Temple's inequality by Wick ordering in three dimensions

(a) A particle in three dimensions has H = −∇² + V with V = x²z²/4 + 2y⁴ + y²z²/10 + z⁴/10 + 4x² − xy/4 + 4y² + z² (ħ²/2m = 1). E₀ is its lowest energy. Enclose E₀ from the mean and variance of H in a Gaussian.
(b) As in (a), with V = x²z²/4 + 2y⁴ + y²z²/10 + z⁴/5 + 4x² − xy/4 + 4y² + z².
(c) As in (a), with V = x²z²/4 + 2y⁴ + y²z²/10 + 2z⁴ + 4x² − xy/4 + 4y² + z².

Bounds are rounded outwards (lower ones down, upper ones up), and energy variances are rounded up. Gaps and percentages come from the rounded numbers as printed.

(a) The ground state is unchanged by every reversal of coordinates that keeps V; let E₁ be the next such level. With V₀ = 49x²/16 + 81y²/16 + 25z²/16,
  V − V₀ = 2(y² + z²/40 − 33/64)² + (79/800)(z² − 1635/632)² + x²z²/4 + (15/16)(x − 2y/15)² + 59y²/60 − 3015/2528
V₀'s first such excited state is the one that grows as z² times its Gaussian, at 7/4 + 9/4 + 5/4 + 5/2 + 5/2 = 41/4, so E₁ ≥ 41/4 − 3015/2528 > 9 = ρ. If E₁ ≥ ρ, then (H − E₀)(H − ρ) ≥ 0, so a state of mean energy η < ρ and variance σ² gives Temple's bounds η − σ²/(ρ − η) ≤ E₀ ≤ η.

If a Gaussian φ² gives x the variance α, the Wick powers :x²: = x² − α, :x³: = x³ − 3αx and :x⁴: = x⁴ − 6αx² + 3α² are orthogonal, with ⟨(:xⁿ:)²⟩ = n!αⁿ. Mixed powers are their products. In them, the constant term of Hφ/φ is η and the rest gives σ².

Take φ = e^(−x² − 3y²/2 − z²/2), with variances (1/4, 1/6, 1/2). Then
  Hφ/φ = x²z²/4 + 2y⁴ + y²z²/10 + z⁴/10 − xy/4 − 5y² + 6
    = (1/4):x²z²: + 2:y⁴: + (1/10):y²z²: + (1/10):z⁴: + (1/8):x²: − (1/4):xy: − (59/20):y²: + (91/240):z²: + 523/96
  σ² = (1/4)²(1/16) + 2²(1/54) + (1/10)²(1/36) + (1/10)²(3/2) + (1/8)²(1/8) + (1/4)²(1/24) + (59/20)²(1/18) + (91/240)²(1/2) ≤ 0.654
with 74% of that from :y²:. So η = 523/96 and E₀ ≥ 523/96 − 0.654/(9 − 523/96) > 5.263.

Take φ = e^(−x² − 5y²/4 − 9z²/16), with variances (1/4, 1/5, 4/9). Then
  Hφ/φ = x²z²/4 + 2y⁴ + y²z²/10 + z⁴/10 − xy/4 − 9y²/4 − 17z²/64 + 45/8
    = (1/4):x²z²: + 2:y⁴: + (1/10):y²z²: + (1/10):z⁴: + (1/9):x²: − (1/4):xy: + (7/36):y²: + (401/4800):z²: + 58243/10800
  σ² = (1/4)²(4/81) + 2²(24/625) + (1/10)²(64/2025) + (1/10)²(2048/2187) + (1/9)²(1/8) + (1/4)²(1/20) + (7/36)²(2/25) + (401/4800)²(32/81) ≤ 0.177
with 87% of that from :y⁴:. So η = 58243/10800 and E₀ ≥ 58243/10800 − 0.177/(9 − 58243/10800) > 5.343.

So 5.343 ≤ E₀ ≤ 5.393, a gap of 0.93% of the zero-point energy. Numerically (uncertified) E₀ ≈ 5.3846. On the same scale the lower bounds 5.263 and 5.343 miss it by 2.3% and 0.77%, and the upper bounds 5.448 and 5.393 by 1.2% and 0.16%.

(b) With V₀ = 25x²/9 + 49y²/9 + 16z²/9,
  V − V₀ = 2(y² + z²/40 − 35/72)² + (159/800)(z² − 875/477)² + x²z²/4 + (11/9)(x − 9y/88)² + 343y²/704 − 4900/4293
V₀'s first such excited state is the one that grows as z² times its Gaussian, at 5/3 + 7/3 + 4/3 + 8/3 + 8/3 = 32/3, so E₁ ≥ 32/3 − 4900/4293 > 19/2 = ρ.

Take φ = e^(−x² − 3y²/2 − z²/2), with variances (1/4, 1/6, 1/2). Then
  Hφ/φ = x²z²/4 + 2y⁴ + y²z²/10 + z⁴/5 − xy/4 − 5y² + 6
    = (1/4):x²z²: + 2:y⁴: + (1/10):y²z²: + (1/5):z⁴: + (1/8):x²: − (1/4):xy: − (59/20):y²: + (163/240):z²: + 2651/480
  σ² = (1/4)²(1/16) + 2²(1/54) + (1/10)²(1/36) + (1/5)²(3/2) + (1/8)²(1/8) + (1/4)²(1/24) + (59/20)²(1/18) + (163/240)²(1/2) ≤ 0.857
with 56% of that from :y²:. So η = 2651/480 and E₀ ≥ 2651/480 − 0.857/(19/2 − 2651/480) > 5.307.

Take φ = e^(−x² − 5y²/4 − 5z²/8), with variances (1/4, 1/5, 2/5). Then
  Hφ/φ = x²z²/4 + 2y⁴ + y²z²/10 + z⁴/5 − xy/4 − 9y²/4 − 9z²/16 + 23/4
    = (1/4):x²z²: + 2:y⁴: + (1/10):y²z²: + (1/5):z⁴: + (1/10):x²: − (1/4):xy: + (19/100):y²: + 1361/250
  σ² = (1/4)²(1/25) + 2²(24/625) + (1/10)²(16/625) + (1/5)²(384/625) + (1/10)²(1/8) + (1/4)²(1/20) + (19/100)²(2/25) ≤ 0.189
with 81% of that from :y⁴:. So η = 1361/250 and E₀ ≥ 1361/250 − 0.189/(19/2 − 1361/250) > 5.397.

So 5.397 ≤ E₀ ≤ 5.444, a gap of 0.86% of the zero-point energy. Numerically (uncertified) E₀ ≈ 5.4350. On the same scale the lower bounds 5.307 and 5.397 miss it by 2.4% and 0.70%, and the upper bounds 5.523 and 5.444 by 1.6% and 0.17%.

(c) With V₀ = 81x²/25 + 121y²/25 + 81z²/25,
  V − V₀ = 2(y² − z²/10 − 23/50)² + (99/50)(z² − 101/165)² + x²z²/4 + y²z²/2 + (19/25)(x − 25y/152)² + 1191y²/1216 − 1602/1375
V₀'s first such excited state is the one that grows as x² times its Gaussian, at 9/5 + 11/5 + 9/5 + 18/5 + 18/5 = 13, so E₁ ≥ 13 − 1602/1375 > 59/5 = ρ.

Take φ = e^(−x² − 3y²/2 − z²), with variances (1/4, 1/6, 1/4). Then
  Hφ/φ = x²z²/4 + 2y⁴ + y²z²/10 + 2z⁴ − xy/4 − 5y² − 3z² + 7
    = (1/4):x²z²: + 2:y⁴: + (1/10):y²z²: + 2:z⁴: + (1/16):x²: − (1/4):xy: − (119/40):y²: + (19/240):z²: + 1913/320
  σ² = (1/4)²(1/64) + 2²(1/54) + (1/10)²(1/144) + 2²(3/32) + (1/16)²(1/8) + (1/4)²(1/24) + (119/40)²(1/18) + (19/240)²(1/8) ≤ 0.946
with 52% of that from :y²:. So η = 1913/320 and E₀ ≥ 1913/320 − 0.946/(59/5 − 1913/320) > 5.815.

Take φ = e^(−x² − 5y²/4 − z²), with variances (1/4, 1/5, 1/4). Then
  Hφ/φ = x²z²/4 + 2y⁴ + y²z²/10 + 2z⁴ − xy/4 − 9y²/4 − 3z² + 13/2
    = (1/4):x²z²: + 2:y⁴: + (1/10):y²z²: + 2:z⁴: + (1/16):x²: − (1/4):xy: + (7/40):y²: + (33/400):z²: + 9497/1600
  σ² = (1/4)²(1/64) + 2²(24/625) + (1/10)²(1/100) + 2²(3/32) + (1/16)²(1/8) + (1/4)²(1/20) + (7/40)²(2/25) + (33/400)²(1/8) ≤ 0.537
with 70% of that from :z⁴:. So η = 9497/1600 and E₀ ≥ 9497/1600 − 0.537/(59/5 − 9497/1600) > 5.844.

So 5.844 ≤ E₀ ≤ 5.936, a gap of 1.6% of the zero-point energy. Numerically (uncertified) E₀ ≈ 5.9120. On the same scale the lower bounds 5.815 and 5.844 miss it by 1.6% and 1.2%, and the upper bounds 5.979 and 5.936 by 1.1% and 0.41%.